Bottom of the lowest band, from local energies, in a hexagonal lattice with space group P31m

A particle in the infinite continuum has H = −∇² + V, where

V = −0.2 C₁ + 0.05 C₂
C₁ = [cos x + cos y + cos(x − y)] sin z
C₂ = cos(2x − y + z) + cos(x − 2y − z) + cos(x + y − z)

The coordinates are the phases bᵢ·r of the cell's reciprocal basis, so ∇² = ∂x² + ∂x∂y + ∂y² + 0.5∂z², with energies in units of ħ²b₁²/2m. Reciprocal vectors G = (h, j, l) have integer entries, and |G|² = h² + hj + j² + 0.5l². Bound the least energy E₀, which is measured from V's mean.

Bounds are rounded outwards (lower ones down, upper ones up). Percentages come from the printed numbers.

Term by term V ≥ −(0.2×3 + 0.05×3) = −0.75, and subdividing the cell proves V ≥ v = −0.619. To improve on E₀ ≥ −0.619, write H = (∇ + ∇S)†·(∇ + ∇S) + ε, with S real and periodic. Here ε = V + ∇²S − |∇S|² is the local energy of exp(−S). The first term is nonnegative and annihilates exp(−S), so min ε ≤ E₀ ≤ max ε (Barta).

Build S from C₁ and C₂. Each symmetrized wave C below has −∇²C = tC, so its coefficient in ∇Cᵢ·∇Cⱼ is that in CᵢCⱼ times (tᵢ + tⱼ − t)/2.

wave | t | size at most
C₁ | 1.5 | 3
C₂ | 3.5 | 3
C₃ = cos x + cos y + cos(x − y) | 1 | 3
C₄ = cos 2z | 2 | 1
C₅ = cos(2x − y) + cos(x − 2y) + cos(x + y) | 3 | 3
C₆ = [cos x + cos y + cos(x − y)] cos 2z | 3 | 3
C₇ = [cos x + cos y + cos(x − y)] sin 2z | 3 | 3
C₈ = cos 2x + cos 2y + cos(2x − 2y) | 4 | 3
C₉ = cos(2x − y + 2z) + cos(x − 2y − 2z) + cos(x + y − 2z) | 5 | 3
C₁₀ = cos(2x − y − 2z) + cos(x − 2y + 2z) + cos(x + y + 2z) | 5 | 3
C₁₁ = [cos 2x + cos 2y + cos(2x − 2y)] cos 2z | 6 | 3
C₁₂ = [cos 2x + cos 2y + cos(2x − 2y)] sin 2z | 6 | 3
C₁₃ = sin(3x − 2y) + sin(3x − y) − sin(2x − 3y) − sin(2x + y) − sin(x − 3y) − sin(x + 2y) | 7 | 6
C₁₄ = cos 3x + cos 3y + cos(3x − 3y) | 9 | 3
C₁₅ = sin(3x − 2y + 2z) + sin(3x − y + 2z) − sin(2x − 3y − 2z) − sin(2x + y − 2z) − sin(x − 3y − 2z) − sin(x + 2y − 2z) | 9 | 6
C₁₆ = cos(4x − 2y + 2z) + cos(2x − 4y − 2z) + cos(2x + 2y − 2z) | 14 | 3

C₁² = 3/4 + (1/2) C₃ − (3/4) C₄ + (1/2) C₅ − (1/2) C₆ + (1/4) C₈ − (1/4) C₉ − (1/4) C₁₀ − (1/4) C₁₁, so |∇C₁|² = 9/8 + (1/2) C₃ − (3/8) C₄ − (1/8) C₈ + (1/4) C₉ + (1/4) C₁₀ + (3/8) C₁₁
C₁C₂ = (1/2) C₇ + (1/2) C₁₂ − (1/4) C₁₃ + (1/4) C₁₅, so ∇C₁·∇C₂ = (1/2) C₇ − (1/4) C₁₂ + (1/4) C₁₃ − (1/2) C₁₅
C₂² = 3/2 + C₁₀ + C₁₄ + (1/2) C₁₆, so |∇C₂|² = 21/4 + C₁₀ − C₁₄ − (7/4) C₁₆

For S = s₁C₁ + s₂C₂, ε has mean −1.125 s₁² − 5.25 s₂², and its terms include C₁ times −0.2 − 1.5 s₁ and C₂ times 0.05 − 3.5 s₂.

The coefficients −2/15 and 1/70 would make ∇²S cancel V. Tuned for a term-by-term estimate, S = −0.13 C₁ + 0.014 C₂ gives
ε = −0.0200415 − 0.005 C₁ + 0.001 C₂ − 0.00845 C₃ + 0.0063375 C₄ + 0.00182 C₇ + 0.0021125 C₈ − 0.004225 C₉ − 0.004421 C₁₀ − 0.0063375 C₁₁ − 0.00091 C₁₂ + 0.00091 C₁₃ + 0.000196 C₁₄ − 0.00182 C₁₅ + 0.000343 C₁₆.
The waves add up to at most 0.12717 in size, so E₀ ≥ −0.1473.

At (0, 0, π), ε ≈ −0.0791, and subdivision proves −0.0791 ≤ ε ≤ 0.016 everywhere.

Since min ε is concave in S, it can be maximized numerically, and then proved by subdivision. The listed waves join S in order of their terms' sizes in the last ε above. The shortfall is measured from the upper end of −0.02137 ≤ E₀ ≤ −0.02136, which Ritz's method and a Schur complement give in 544 fully symmetric functions (the ground state is positive, so it has that symmetry).

waves in S | rounded coefficients of C₁, C₂ | E₀ ≥ | relative shortfall | time
C₁ and C₂ | −0.13, 0.014 | −0.0762 | 257% | 45 ms
+ C₃, C₁₁ | −0.13, 0.014 | −0.0525 | 146% | 0.1 s
+ C₉, C₁₀, C₁₅ | −0.13, 0.014 | −0.0350 | 64% | 1.3 s
+ C₄, C₇, C₈, C₁₂, C₁₃ | −0.13, 0.014 | −0.0274 | 28% | 1.6 s
+ C₅, C₆, C₁₄, C₁₆ | −0.13, 0.014 | −0.0262 | 23% | 0.6 s
+ 16 more from the previous row's ε | −0.13, 0.014 | −0.0234 | 9.6% | 0.95 s

Add one wave to C₁ and C₂ and optimize again, for six of the 14 others. C₃ with a rounded coefficient of −0.0098 gives E₀ ≥ −0.0589 (removing 32% of the shortfall), C₄ with −0.0019 gives −0.0735 (4.9%), C₉ with −0.0013 gives −0.0665 (18%), C₁₀ with −0.0018 gives −0.0587 (32%) and C₁₁ with −0.0024 gives −0.0545 (40%). C₁₅ removes little or nothing.

Second-order perturbation theory gives −0.2²×(3/4)/1.5 − 0.05²×(3/2)/3.5 ≈ −0.02107, which is provably too high, by about 1.4% of |E₀|.